Free energy of a spin-1/2 Heisenberg cluster on a 2×4 grid with both diagonals

Quantum spins a, b, c, d, e, f, g, h of size 1/2 have H = ΣJ S·S′ = a·b + a·f + b·e + c·d + c·h + d·g + e·f + g·h − (a·e + b·c + b·f + b·g + c·f + c·g + d·h + f·g). With ħ and Boltzmann's constant 1, bound F = −T ln Z at T = 1.

Bounds are rounded outwards (lower ones down, upper ones up), and the gaps between them come from the printed numbers.

There are 2⁸ = 256 states. With X = S(S + 1) = 3/4, the means mₙ of Hⁿ over them are m₁ = 0, m₂ = ΣJ²XX′/3 = (8×(3/4)² + 8×(3/4)²)/3 = 3 and, with twelve triangles, m₃ = (2/3)ΣΠ(JX) − ΣJ³XX′/6 = (2/3)(−12×27/64) − 0/6 = −27/8. Exact integer traces give the next ones as 837/32, −75, 12939/32, −26565/16.

Adding angular momenta, b·(a + e) ≥ −1, −a·e ≥ −1/4, f·(a + e) ≥ −1, −c·(b + g) ≥ −1/2, −f·(b + c + g) ≥ −3/4, −b·g ≥ −1/4, d·(c + g) ≥ −1, h·(c + g) ≥ −1 and −d·h ≥ −1/4, so H ≥ −6. Likewise b·(a + e) ≤ 1/2, −a·e ≤ 3/4, f·(a + e) ≤ 1/2, −c·(b + f + g) ≤ 5/4, −(b·f + b·g + f·g) ≤ 3/4, d·(c + g) ≤ 1/2, h·(c + g) ≤ 1/2 and −d·h ≤ 3/4, so H ≤ 11/2.

Z/256 is the mean over the spectrum of φ(x) = exp(−x), whose derivatives alternate in sign. A Gauss, Radau or Lobatto rule replaces the spectrum by a few weighted nodes with the same first K moments. It fixes none, one or both of those two ends as nodes, and the others are the roots of an orthogonal polynomial. By Hermite's remainder it overestimates Z if it has a node at −6, and otherwise underestimates it.
K = 2: Radau gives (1/13) φ(−6) + (12/13) φ(1/2) ≈ 31.03 + 0.56, so F ≥ −8.999.
   Radau gives (121/133) φ(−6/11) + (12/133) φ(11/2) ≈ 1.570 + 0.0004, so F ≤ −5.996.
K = 3: Lobatto gives (107/2231) φ(−6) + 0.9101 φ(1/16) + (28/667) φ(11/2) ≈ 19.349 + 0.855 + 0.0002, so F ≥ −8.552.
   Gauss, from the roots of 8x² + 9x − 24, gives 0.34556 φ((−9 − √849)/16) + 0.6544 φ((−9 + √849)/16) ≈ 3.747 + 0.186, so F ≤ −6.914.
K = 4: Radau, from the roots of 112x² + 12x − 279, gives (19/1227) φ(−6) + 0.4461 φ((−3 − 3√869)/56) + 0.5384 φ((−3 + 3√869)/56) ≈ 6.247 + 2.283 + 0.117, so F ≥ −7.703.
   Radau, from the roots of 428x² + 795x − 1113, gives 0.26341 φ(−2.7897) + 0.7260 φ(0.9322) + 0.01055 φ(11/2) ≈ 4.287 + 0.286 + 4×10⁻⁵, so F ≤ −7.065.
K = 5: Lobatto, from the roots of 10160x² + 7388x − 25703, gives 0.01129 φ(−6) + 0.36922 φ(−1.9952) + 0.6150 φ(1.268) + 0.004462 φ(11/2) ≈ 4.555 + 2.715 + 0.173 + 2×10⁻⁵, so F ≥ −7.553.
   Gauss, from the roots of 912x³ + 2420x² − 5229x − 4182, gives 0.0999229 φ(−3.83645) + 0.5100 φ(−0.6515) + 0.3901 φ(1.834) ≈ 4.632 + 0.978 + 0.062, so F ≤ −7.280.
K = 6: Radau, from the roots of x³ + 1.1182x² − 5.8981x − 0.76086, gives 0.005537 φ(−6) + 0.17276 φ(−2.9998) + 0.5147 φ(−0.1263) + 0.3070 φ(2.008) ≈ 2.234 + 3.469 + 0.584 + 0.041, so F ≥ −7.391.
   Radau, from the roots of x³ + 3.496x² − 4.169x − 6.776, gives 0.07412 φ(−4.109) + 0.4572 φ(−1.014) + 0.4673 φ(1.627) + 0.001388 φ(11/2) ≈ 4.513 + 1.260 + 0.092 + 6×10⁻⁶, so F ≤ −7.314.

Twenty traces took 0.03 s. Gaps are relative to −T ln 256 − F, which is 1.80 at the last row's midpoint, and K = 11 is skipped.
K | F ≥ | F ≤ | gap
6 | −7.391 | −7.314 | 4.3%
7 | −7.370 | −7.344 | 1.4%
8 | −7.3520 | −7.3472 | 0.27%
9 | −7.3505 | −7.3492 | 0.072%
10 | −7.34964 | −7.34940 | 0.013%
12 | −7.3495376 | −7.3495307 | 0.00038%
13 | −7.3495353 | −7.3495339 | 7.8×10⁻⁵%
For the lower bound at K = 6, the bond-by-bond floor −8 gives −7.481, and the floor −5.46 from a certified diagonalization gives −7.373.

The susceptibility has χT = tr M²e^(−H/T)/Z, with M = ΣSᶻ. The same rules bound that trace, on the spectrum weighted by M², and it is divided by the opposite bound on Z. The mean of M² over all states is ΣX/3 = 2, that of M²H is (2/9)ΣJXX′ = 0, and higher powers of H give 17/4, −63/16, 421/16, −495/8. With K = 12:
T | F ≥ | F ≤ | χT ≥ | χT ≤
4 | −22.590 | −22.589 | 1.939 | 1.940
2 | −11.961 | −11.960 | 1.751 | 1.752
1 | −7.350 | −7.349 | 1.184 | 1.185
1/2 | −5.861 | −5.858 | 0.487 | 0.492
1/4 | −5.58 | −5.48 | 0.09 | 0.23